Lowest level of a polyomino of 18 squares with hard, attractive and free walls

· · A B · · · ·
· · C D E F G H
· I J K L M · N
O P Q R · · · ·

In the union of these 18 unit squares, a particle has the energy ∫|∇ψ|² + ∮αψ², so that ∂ψ/∂n + αψ = 0 on the boundary. Here α = 0 (free, or Neumann) along the left of O; α = −2 along the top of EFGH; and α = ∞ (hard, ψ = 0) on every other wall. Bound the lowest eigenvalue λ, in the continuum, and decide its sign. Also bound s = ∫ψ² over the wall with α = −2, for the normalized ground state.

Bounds are rounded outwards (lower ones down, upper ones up). Gaps and the bounds on s come from the printed numbers.

Along a straight run of squares, the energy per unit probability is at least the lowest level of an interval with the same length and end coefficients.

direction | runs | length | α at the ends | level ≥
along x | AB | 2 | ∞, ∞ | 2.467
along x | CDEFGH | 6 | ∞, ∞ | 0.274
along x | IJKLM | 5 | ∞, ∞ | 0.394
along x | N | 1 | ∞, ∞ | 9.869
along x | OPQR | 4 | 0, ∞ | 0.154
along y | ACJQ, BDKR | 4 | ∞, ∞ | 0.616
along y | EL, FM, HN | 2 | −2, ∞ | −3.995
along y | G | 1 | −2, ∞ | −3.668
along y | IP | 2 | ∞, ∞ | 2.467
along y | O | 1 | ∞, ∞ | 9.869

No square's two runs are cheaper than E's, so slicing gives λ ≥ −3.721.

From above, try a piecewise bilinear ψ with these corner values:

 ·  ·  0  0  0  ·  ·  ·  ·
 ·  ·  0  0  0 14 20 14  0
 ·  0  0  0  1  2  0  0  0
 0  0  0  0  0  0  0  0  0
 0  0  0  0  0  ·  ·  ·  ·

Summed over A to R, ∫|∇ψ|² = (0 + 0 + 0 + 4 + 688 + 1624 + 1824 + 784 + 0 + 0 + 4 + 16 + 16 + 0 + 0 + 0 + 0 + 0)/6 = 2480/3 and ∫ψ² = (0 + 0 + 0 + 4 + 952 + 3712 + 3504 + 784 + 0 + 0 + 4 + 28 + 16 + 0 + 0 + 0 + 0 + 0)/36 = 2251/9. The integral of ψ² is 2144/3 where α = −2. So λ ≤ −5424/2251 ≤ −2.409.

Hersch's method gives each shared edge its own number p, and adds p∫ψ² over that edge to the energy on one side and −p∫ψ² on the other, which changes nothing in total. Each square then separates into intervals with these Robin coefficients at their ends (α at walls), and λ is at least the lowest square's level. The table gives each interval's two coefficients and its ground state, with rounded constants and coordinates measured within the square, and adds up the exact levels, each rounded down.

square | x ends: ground state | y ends: ground state | level ≥
A | (∞, −2.61): sinh(2.58x) | (0.48, ∞): sin(1.83(1−y)) | −6.658 + 3.340 = −3.318
B | (2.61, ∞): sin(2.40(1−x)) | (−3.03, ∞): sinh(3.02(1−y)) | 5.752 − 9.094 = −3.342
C | (∞, −1.74): sinh(1.61x) | (−0.24, −0.48): cosh(0.885y − 0.28) | −2.577 − 0.784 = −3.361
D | (1.74, −2.59): cosh(2.60x + 0.81) | (1.97, 3.03): sin(1.84(1−y) + 0.55) | −6.738 + 3.396 = −3.342
E | (2.59, −0.4): sin(0.809x + 0.30) | (1.79, −2): cosh(2.00y + 1.4) | 0.654 − 4.017 = −3.363
F | (0.4, 0.24): cos(0.776x − 0.48) | (2.67, −2): sinh(1.99y + 0.96) | 0.602 − 3.957 = −3.355
G | (−0.24, 0.81): cos(0.561x + 0.40) | (∞, −2): sinh(1.92y) | 0.314 − 3.668 = −3.354
H | (−0.81, ∞): sin(0.741(1−x)) | (3.64, −2): sinh(1.98y + 0.61) | 0.548 − 3.911 = −3.363
I | (∞, −2.7): sinh(2.67x) | (0.77, ∞): sin(1.95(1−y)) | −7.153 + 3.792 = −3.361
J | (2.7, −2.18): sinh(2.17x + 1.1) | (1.75, 0.24): cos(1.18y − 0.98) | −4.726 + 1.389 = −3.337
K | (2.18, −0.43): sin(0.712x + 0.32) | (2.75, −1.97): sinh(1.96y + 0.89) | 0.506 − 3.830 = −3.324
L | (0.43, −0.66): cosh(0.745x + 0.66) | (∞, −1.79): sinh(1.67y) | −0.555 − 2.778 = −3.333
M | (0.66, ∞): sin(1.90(1−x)) | (∞, −2.67): sinh(2.64y) | 3.626 − 6.987 = −3.361
N | (∞, ∞): sin(πx) | (∞, −3.64): sinh(3.63y) | 9.869 − 13.213 = −3.344
O | (0, −3.63): cosh(3.64x) | (∞, ∞): sin(πy) | −13.214 + 9.869 = −3.345
P | (3.63, −2.02): sinh(2.00x + 0.62) | (∞, −0.77): sin(0.812y) | −3.995 + 0.659 = −3.336
Q | (2.02, −0.99): sinh(0.855x + 0.45) | (∞, −1.75): sinh(1.62y) | −0.731 − 2.617 = −3.348
R | (0.99, ∞): sin(2.03(1−x)) | (∞, −2.75): sinh(2.73y) | 4.102 − 7.435 = −3.333

Hence λ ≥ −3.363, set by E and H. Subdividing tightens this. Each row below uses the optimal p on its grid for the lower bound, and Rayleigh–Ritz with piecewise biquadratic functions for the upper one. The best trial state's kinetic energy is 5.09. Graded parts grow as 1:3:5:… from both ends.

parts per side | numbers p | functions | lower | upper | gap/kinetic energy | time
1 | 23 | 55 | −3.356 | −3.154 | 4.0% | 9 ms
2 equal | 118 | 255 | −3.328 | −3.238 | 1.8% | 20 ms
4 graded | 524 | 1087 | −3.296 | −3.258 | 0.75% | 70 ms
8 graded | 2200 | 4479 | −3.281 | −3.265 | 0.31% | 0.3 s
16 graded | 9008 | 18175 | −3.2735 | −3.2676 | 0.12% | 1.1 s

The attraction pulls λ below zero, which the bilinear trial state is the first to prove.

If α = −2 is changed to β, the old ground state shows that the new level is at most −3.2676 + (β + 2)s.

β | lower | upper | hence
−3 | −8.3796 | −8.3735 | s ≤ 5.12
−2.2 | −4.1470 | −4.1391 | s ≤ 4.40
−1.8 | −2.4772 | −2.4675 | s ≥ 3.95
−1 | −0.00773 | 0.00849 | s ≥ 3.25

The best biquadratic trial state has s = 4.18.